Ising model on the square lattice, with J₁, J₃, W and h

The infinite square lattice consists of the integer points (x, y), with metric R² = x² + y². Each site has a spin σ = ±1, and H = Σ J σᵢσⱼ + Σ W σᵢσⱼσₖ − Σ h σᵢ, counting each pair once, with couplings labelled by symmetry class. W acts on every image of the right triangle (0,0), (1,0), (0,1) (4 per site).

class | R² | example | pairs per site
1 | 1 | (0,0) to (1,0) | 2
3 | 4 | (0,0) to (2,0) | 2

Bound the ground-state energy per site, E₀, for (J₁, J₃, W, h) = (3, 1, 1, 1), (3, 1, 1, 22), (4, 2, −1, 3), (4, −1, 1, 18) and (3, 2, −1, 8).

With spatial averages M = ⟨σ⟩, C = ⟨σᵢσⱼ⟩ and T = ⟨σᵢσⱼσₖ⟩, the energy per site is E = 2J₁C₁ + 2J₃C₃ + 4WT − hM. An inequality that holds in every state of a small cluster can be averaged over all the cluster's symmetry images. That makes it a linear constraint on these moments in any configuration, periodic or not. Below, a, b, c, … are the values on a cluster's sites, in order, and brackets give the classes of their pairs. Each step adds a constraint that the last optimum violates, and minimizes E again. The steps were picked from a wider search, with the final certificate known.

For (3, 1, 1, 1), E = −M + 6C₁ + 2C₃ + 4T. Term by term, E ≥ −13 at the moments (M, C₁, C₃, T) = (1, −1, −1, −1).
On the pair a (0,0), b (2,0) [in class 3], L₁ = ⟨(1−a)(1−b)⟩ = 1 − 2M + C₃ ≥ 0. It was −2 at the last optimum; now linear programming gives E ≥ −12 at (0, −1, −1, −1).
On the straight row a (0,0), b (1,0), c (2,0) [ab, bc in class 1; ac in 3], ⟨(a+b+c)²⟩ = 3 + 4C₁ + 2C₃ ≥ 1, as the sum is odd, so L₂ = 1 + 2C₁ + C₃ ≥ 0. It was −2; now E ≥ −9 at (1, −1, 1, −1).
On (0,0), (1,0) [in class 1], L₃ = ⟨(1−a)(1−b)⟩ = 1 − 2M + C₁ ≥ 0. It was −2; now E ≥ −8 at (0, −1, 1, −1).
On (0,0), (1,0), (0,1), add these lines, whose means follow the arrows:
  b + c → 2M
  ab + ac → 2C₁
  2abc → 2T
Over 2³ states the least sum is −2, so L₄ = 1 + M + C₁ + T ≥ 0. It was −1; now E ≥ −7 at (1/3, −1/3, −1/3, −1).
On the square a (0,0), b (1,0), c (0,1), d (1,1), add:
  ab + ac + bd + cd → 4C₁
  2(abc + abd + acd + bcd) → 8T
Over 2⁴ states the least sum is −4, so L₅ = 1 + C₁ + 2T ≥ 0. It was −4/3; now E ≥ −13/3 at (1/3, −1/3, −1/3, −1/3).
The certificate is E + 13/3 = (1/6)L₁ + (11/6)L₂ + (1/3)L₃ + 2L₅, in which no term is negative. From above, a search of periodic cells suggests σ = −1 only where x − y ≡ 0 mod 3 (3-site cell). Per cell 4 of 6 and 4 of 6 pairs are antiparallel, which matches the optimum, so E₀ = −13/3.
Relative to the ordering energy (a uniformly random configuration’s energy minus this one’s), 13/3, the gap went 200%, 177%, 108%, 85%, 62%, 0, and dropping one constraint reopens it to 3.8% (L₁), 85% (L₂), 15% (L₃) or 62% (L₅). For general couplings the multipliers are (8J₃ + 4W + h − 4J₁)/6 on L₁, (4J₁ + 4J₃ − 4W − h)/6 on L₂, (2J₁ − 4J₃ − 2W + h)/3 on L₃ and 2W on L₅. Varying h alone, the proof holds for 0 ≤ h ≤ 12.

For (3, 1, 1, 22), E = −22M + 6C₁ + 2C₃ + 4T. With L₁ to L₅, E ≥ −18 at (1, 1, 1, −1).
On the sites of L₄, add:
  −(b + c) → −2M
  −(ab + ac) → −2C₁
  2abc → 2T
Over 2³ states the least sum is −2, so L₆ = 1 − M − C₁ + T ≥ 0. It was −2; now E ≥ −13 at (1/2, 0, 0, −1/2).
On the centred square a (0,−1), b (−1,0), c (0,0), d (1,0), e (0,1), add:
  −(a + b + d + e) → −4M
  −(ac + bc + cd + ce) → −4C₁
  2(ae + bd) → 4C₃
  2(abc + acd + bce + cde) → 8T
Over 2⁵ states the least sum is −4, so L₇ = 1 − M − C₁ + C₃ + 2T ≥ 0. It was −1/2; now E ≥ −62/5 at (3/5, 1/5, 1/5, −1/5).
The certificate is E + 62/5 = (4/5)L₁ + (44/5)L₃ + (8/5)L₆ + (6/5)L₇. Take σ = −1 only where 2x − y ≡ 0 mod 5 (5-site √5×√5 cell). Per cell 4 of 10 and 4 of 10 pairs are antiparallel, which matches the optimum, so E₀ = −62/5.
Relative to the ordering energy, 62/5, the gap went 45%, 4.8%, 0, and dropping one constraint reopens it to 13% (L₁), 110% (L₃), 13% (L₆) or 4.8% (L₇). The simpler choice of σ = −1 only where 2x + y ≡ 0 mod 4 (4-site cell) has moments (1/2, 0, 1/2, −1/2), so the certificate's nonzero term is L₁ = 1/2, and it lies (4/5)·(1/2) = 2/5 above the lower bound.

For (4, 2, −1, 3), E = −3M + 8C₁ + 4C₃ − 4T. With L₁ to L₇, E ≥ −9 at (1/3, −1/3, −1/3, 1).
On the sites of L₄, add:
  −(b + c) → −2M
  ab + ac → 2C₁
  −2abc → −2T
Over 2³ states the least sum is −2, so L₈ = 1 − M + C₁ − T ≥ 0. It was −2/3; now E ≥ −8 at (0, 0, −1, 1).
On a (−1,0), b (0,0), c (1,0), d (0,1), add:
  −(a + b + c + d) → −4M
  ab + bc + bd → 3C₁
  ac → C₃
  −(abd + bcd) → −2T
Over 2⁴ states the least sum is −2, so L₉ = 2 − 4M + 3C₁ + C₃ − 2T ≥ 0. It was −1; now E ≥ −29/4 at (−1/4, 0, −1, 1).
On a (0,0), b (1,0), c (2,0), d (0,1), e (1,1), add:
  −(a + c) − 2d → −4M
  3ab + 2be + bc → 6C₁
  2ac → 2C₃
  ae − ce → 0, in a further class 2, with R² = 2
  −(abe + bce) − 2(abd + ade + bde) → −8T
Over 2⁵ states the least sum is −4, so L₁₀ = 2 − 2M + 3C₁ + C₃ − 4T ≥ 0. It was −5/2; now E ≥ −5 at (1/7, −1/7, −5/7, 1/7).
On the sites of L₇, add:
  −(a + b + d + e) → −4M
  ac + bc + cd + ce → 4C₁
  2(ae + bd) → 4C₃
  −2(abc + acd + bce + cde) → −8T
Over 2⁵ states the least sum is −4, so L₁₁ = 1 − M + C₁ + C₃ − 2T ≥ 0. It was −2/7; now E ≥ −43/9 at (1/9, −1/3, −1/3, 1/9).
The certificate is E + 43/9 = (22/9)L₂ + (1/3)L₉ + (4/9)L₁₀ + (7/9)L₁₁. Take σ = −1 only at (0,0), (2,0), (1,1), (1,2), with periods (3,0), (0,3) (9-site 3×3 cell). Per cell 12 of 18 and 12 of 18 pairs are antiparallel, which matches the optimum, so E₀ = −43/9.
Relative to the ordering energy, 43/9, the gap went 88%, 67%, 52%, 4.7%, 0, and dropping one constraint reopens it to 58% (L₂), 4.7% (L₉), 11% (L₁₀) or 4.7% (L₁₁). For general couplings the multipliers are (6J₁ + 6J₃ + 8W − 2h)/9 on L₂, (2W + h)/3 on L₉, (6J₁ − 12J₃ − 10W − 2h)/9 on L₁₀ and (24J₃ + h − 12J₁ − 4W)/9 on L₁₁. Varying h alone, the proof holds for 2 ≤ h ≤ 5.

For (4, −1, 1, 18), E = −18M + 8C₁ − 2C₃ + 4T. With L₁ to L₁₁, E ≥ −13 at (1/2, 0, 1, −1/2).
The certificate is E + 13 = (33/4)L₃ + (5/4)L₅ + (3/2)L₆ + 2(1 − C₃). Take σ = −1 only at (0,0), with periods (2,0), (0,2) (4-site 2×2 cell). Per cell 4 of 8 and 0 of 8 pairs are antiparallel, which matches the optimum, so E₀ = −13.
Relative to the ordering energy, 13, dropping one constraint reopens the gap to 51% (L₃), 13% (L₅) or 4.6% (L₆). As M = 1/2 − (3/8)L₃ + (1/8)L₅ − (1/4)L₆, any configuration within ε of E₀ has 1/2 − (1/6)ε ≤ M ≤ 1/2 + (1/10)ε.

For (3, 2, −1, 8), E = −8M + 6C₁ + 4C₃ − 4T. With L₁ to L₁₁, E ≥ −26/5 at (1/5, −1/5, −3/5, 0).
On a (0,−1), b (1,−1), c (−1,0), d (0,0), e (1,0), f (2,0), g (0,1), k (1,1), add:
  −4(d + e) − 6(a + b + g + k) → −32M
  6de + 4(ab + gk) + 2(ad + be + dg + ek) + cd + ef → 24C₁
  6(ag + bk) + ce + df → 14C₃
  ae + bd + dk + eg − (ac + bf + cg + fk) → 0, in class 2
  4(ak + bg) − 2(af + bc + ck + fg) → 0, in a further class 4, with R² = 5
  −(acd + bef + cdg + efk) − 3(ade + bde + deg + dek) → −16T
Over 2⁸ states the least sum is −18, so L₁₂ = 9 − 16M + 12C₁ + 7C₃ − 8T ≥ 0. It was −4/5; now E ≥ −34/7 at (1/7, −1/7, −5/7, 0).
The certificate is E + 34/7 = (3/7)L₁ + (2/7)L₂ + (2/7)L₁₁ + (3/7)L₁₂. Take σ = −1 only where 6x − y ≡ 0, 1, 4, 5, 8, 11 mod 14 (14-site cell). Per cell 16 of 28 and 24 of 28 pairs are antiparallel, which matches the optimum, so E₀ = −34/7.
Relative to the ordering energy, 34/7, the gap went 7.1%, 0, and dropping one constraint reopens it to 1.4% (L₁), 2.9% (L₂), 2.9% (L₁₁) or 7.1% (L₁₂). As T = (1/4)L₁ + (1/4)L₂ − (1/2)L₁₁, any configuration within ε of E₀ has −(7/4)ε ≤ T ≤ (7/8)ε.

The searches whose results were kept took 0.8 s.